Certified correlations of a spin-½ Heisenberg strip with three sites, one triangle and one square per cell

Each cell n ∈ ℤ has spins aₙ, bₙ and cₙ of length ½ (ħ = 1), and

H = Σₙ [aₙ·bₙ + aₙ·cₙ + aₙ·aₙ₊₁ + bₙ·aₙ₊₁ + cₙ·bₙ₊₁].

Bound the mean of O = aₙ·bₙ, averaged over n, in every ground state, and then other correlations.

Bounds, including those on probabilities, are rounded outwards (lower ones down, upper ones up). Widths and probabilities come from the printed bounds.

The spectrum of O runs from −0.75 to 0.25. A matrix-product state of bond dimension χ = 48 has energy at most U = −1.4806 per cell. A ground state of H is a trial state for H + tΣₙO, so if that operator's energy is at least L(t), then t⟨O⟩ ≥ L(t) − U.

For t = 1, that operator is the sum of the translates of

K = (4/3) a₁·b₁ + (2/3) a₂·b₂ + a₁·c₁ + a₁·a₂ + b₁·a₂ + c₁·b₂.

The sectors of K begin at −2 for total spin ½, −0.850 for 3/2 and 1.5 for 5/2. So ⟨O⟩ ≥ (−2 + 1.4806)/1 ≥ −0.520.

For t = −2, take

K = 0.25 a₁·b₁ − 1.25 a₂·b₂ + a₁·c₁ + a₁·a₂ + b₁·a₂ + c₁·b₂.

The sectors of K begin at −1.8691 for total spin ½, −0.942 for 3/2 and 0.75 for 5/2. So ⟨O⟩ ≤ (−1.870 + 1.4806)/(−2) ≤ 0.195.

Averaged over translations, any state's density matrix on the consecutive sites a₁, b₁, c₁, a₂, b₂, c₂, a₃, b₃, c₃, a₄, b₄ (written a₁…b₄) has equal marginals on its first and last eight spins. Minimizing the energy over all such matrices, at round values of t picked with hindsight from the optimization below, gives:

t | L(t) | ⟨O⟩
−0.5 | −1.435 | ≤ −0.091
−0.2 | −1.4587 | ≤ −0.109
−0.1 | −1.4729 | ≤ −0.077
0.1 | −1.5197 | ≥ −0.391
0.2 | −1.5538 | ≥ −0.366
0.5 | −1.673 | ≥ −0.385

With t optimized for each side, and shown rounded, the interval closes as follows. Each row rests on separate certificates, which are not printed. Widths are fractions of the operator's spectral range.

best cluster tried of each length, by L(0) | L(0) | best t (lower, upper) | ⟨O⟩ | width | time
a₁…b₂ | −1.75001 | 1.103, −3.74 | −0.519 to 0.171 | 69% | 0.06 s
c₁…b₃ | −1.667 | 1.1, −2.5 | −0.519 to 0.142 | 66% | 0.08 s
a₁…a₃ | −1.552 | 0.487, −1.06 | −0.430 to 0.046 | 48% | 0.1 s
a₁…b₃ | −1.540 | 0.377, −0.95 | −0.414 to 0.031 | 45% | 0.1 s
a₁…c₃ | −1.514 | 0.383362, −0.54 | −0.407 to −0.025 | 38% | 0.3 s
a₁…a₄ | −1.501 | 0.237, −0.397 | −0.368 to −0.055 | 31% | 0.8 s
a₁…b₄ | −1.491 | 0.233, −0.246 | −0.365 to −0.111 | 25% | 3 s

Without any U, a₁…b₄ allows −0.75 to 0.25; with U = −0.87499 (χ = 1), −0.744 to 0.231; with U = −1.214 (χ = 2), −0.652 to 0.146; with U = −1.433 (χ = 4), −0.473 to −0.005; with U = −1.4761 (χ = 8), −0.382 to −0.094.

The same method bounds other means. The last two columns, from the density matrix that gives L(0) and from the trial state, are uncertified.

operator | spectral range | proved on a₁…b₄ | width | at L(0) | trial state
aₙ·bₙ | 1 | −0.365 to −0.111 | 25% | −0.209 | −0.247
aₙ·cₙ | 1 | −0.459 to −0.245 | 21% | −0.373 | −0.356
aₙ·aₙ₊₁ | 1 | −0.382 to −0.091 | 29% | −0.220 | −0.241
bₙ·aₙ₊₁ | 1 | −0.331 to 0.109 | 44% | −0.140 | −0.068
cₙ·bₙ₊₁ | 1 | −0.662 to −0.463 | 20% | −0.549 | −0.569
bₙ·cₙ | 1 | 0.018 to 0.133 | 12% | 0.080 | 0.083
cₙ·aₙ₊₁ | 1 | 0.054 to 0.207 | 15% | 0.122 | 0.139
bₙ·bₙ₊₁ | 1 | −0.133 to 0.006 | 14% | −0.062 | −0.061
cₙ·cₙ₊₁ | 1 | −0.138 to −0.016 | 12% | −0.077 | −0.072

These averages over n have consequences. The spins cₙ and bₙ₊₁ are entangled for at least some n, as −0.463 < −0.25, the limit for separable states, and form a singlet with mean probability 71.3 to 91.2%. The signs of ⟨bₙ·aₙ₊₁⟩ and ⟨bₙ·bₙ₊₁⟩ stay open.